The magnetization curve of the spin-2 Heisenberg chain with single-ion anisotropy

Each site n ∈ ℤ has a spin Sₙ of length 2 (ħ = 1), and

H = H₀ − h Sᶻ_total, with H₀ = Σₙ [Sₙ·Sₙ₊₁ − (Sᶻₙ)²].

Bound M, the ground state's Sᶻ per site, for h ≥ 0.

Bounds on energies, M and h are rounded outwards (lower ones down, upper ones up). Widths come from the printed bounds.

Let e(h) be the ground-state energy per site. At h = 3.6, the translates of

K = 0.5 S₁·S₂ + 0.5 S₂·S₃ − 0.1 (Sᶻ₁)² − 0.8 (Sᶻ₂)² − 0.1 (Sᶻ₃)² − 0.9 Sᶻ₁ − 1.8 Sᶻ₂ − 0.9 Sᶻ₃

add up to H. The lowest sectors of K begin at −8.341 for total Sᶻ = −2 (15 states), −8.256 for −1 (18), −8.239 for 0 (19), −8.274 for 1 (18), −8.5822 for 2 (15) and −8.262 for 3 (10). So e(3.6) ≥ −8.583.

Below, L ≤ e comes in the same way from clusters of up to four spins, with the best added operator that cancels between translates. These are separate certificates, which are not printed, and L(3.6) = −8.337 improves on the bound from K. A matrix-product state with ⟨H₀⟩ ≤ ε and magnetization m (both rounded safely) gives e ≤ U = ε − hm, rounded up. Reversing all spins shows that M ≥ 0 for h > 0. A ground state at h is a trial state at h′, so (h′ − h)M ≤ U(h) − L(h′), and the best h′ on each side gives the last column. A cluster certificate proves M = 2 for h > 5.001.

h | ε | m | U | L | proved M
0 | −8.325 | 0 | −8.325 | −8.337 | within ±0.0034
0.4 | −8.325 | 0 | −8.325 | −8.337 | 0 to 0.0038
0.8 | −8.325 | 0 | −8.325 | −8.337 | 0 to 0.0043
1.2 | −8.325 | 0 | −8.325 | −8.337 | 0 to 0.0050
1.6 | −8.325 | 0 | −8.325 | −8.337 | 0 to 0.0060
2 | −8.325 | 0 | −8.325 | −8.337 | 0 to 0.0075
2.4 | −8.325 | 0 | −8.325 | −8.337 | 0 to 0.010
2.8 | −8.325 | 0 | −8.325 | −8.337 | 0 to 0.015
3.2 | −8.325 | 0 | −8.325 | −8.337 | 0 to 0.030
3.6 | −8.325 | 0 | −8.325 | −8.337 | 0 to 0.36
4 | −3.5459 | 1.2078 | −8.3771 | −8.468 | 0.10 to 1.53
4.4 | −2.0319 | 1.5694 | −8.9372 | −8.989 | 1.17 to 1.79
4.8 | −0.8131 | 1.8346 | −9.6191 | −9.65001 | 1.57 to 1.96
5.2 | 0 | 2 | −10.4 | −10.4 | 2

The trial energy −8.325 exceeds L(3.6) by at most 0.012, so M ≤ 0.012/(3.6 − h) below 3.6. For 0 < h ≤ 2.7, this keeps M within 0 to 0.014. The trial state at h = 0 has, averaged over n, ⟨Sₙ·Sₙ₊₁⟩ = −4.493 and ⟨(Sᶻₙ)²⟩ = 3.832.

At h = 2, the rows 0 and 3.6 give (−8.337 + 8.325)/2 ≤ M ≤ (−8.325 + 8.337)/1.6. That interval depends on the cluster as follows. The row S₁S₂S₃ beats the −8.583 of K on the same cluster, because K has only simple weights and no other added operator.

cluster | L(0) | L(3.6) | M(2) | width, as a part of saturation | time
S₁S₂ | −8.834 | −8.834 | 0 to 0.32 | 16% | 0.1 s
S₁S₂S₃ | −8.338 | −8.341 | 0 to 0.010 | 0.50% | 0.4 s
up to 4 spins | −8.337 | −8.337 | 0 to 0.0075 | 0.38% | 2 s

The rounded table can't prove an exactly flat plateau, but it limits how wide one can be. A state of magnetization M has ⟨H₀⟩ ≥ L + hM for every row of the first table. To be a ground state it must lie at or below every trial energy, which is possible only between the fields listed here for chosen values of M.

M | ⟨H₀⟩ ≥ | lowest h | highest h
0 | −8.337 | 0 | (−3.5459 + 8.337)/1.2078 ≤ 3.97
1 | −4.468 | (−4.468 + 8.325)/1 ≥ 3.85 | (−2.0319 + 4.468)/(1.5694 − 1) ≤ 4.28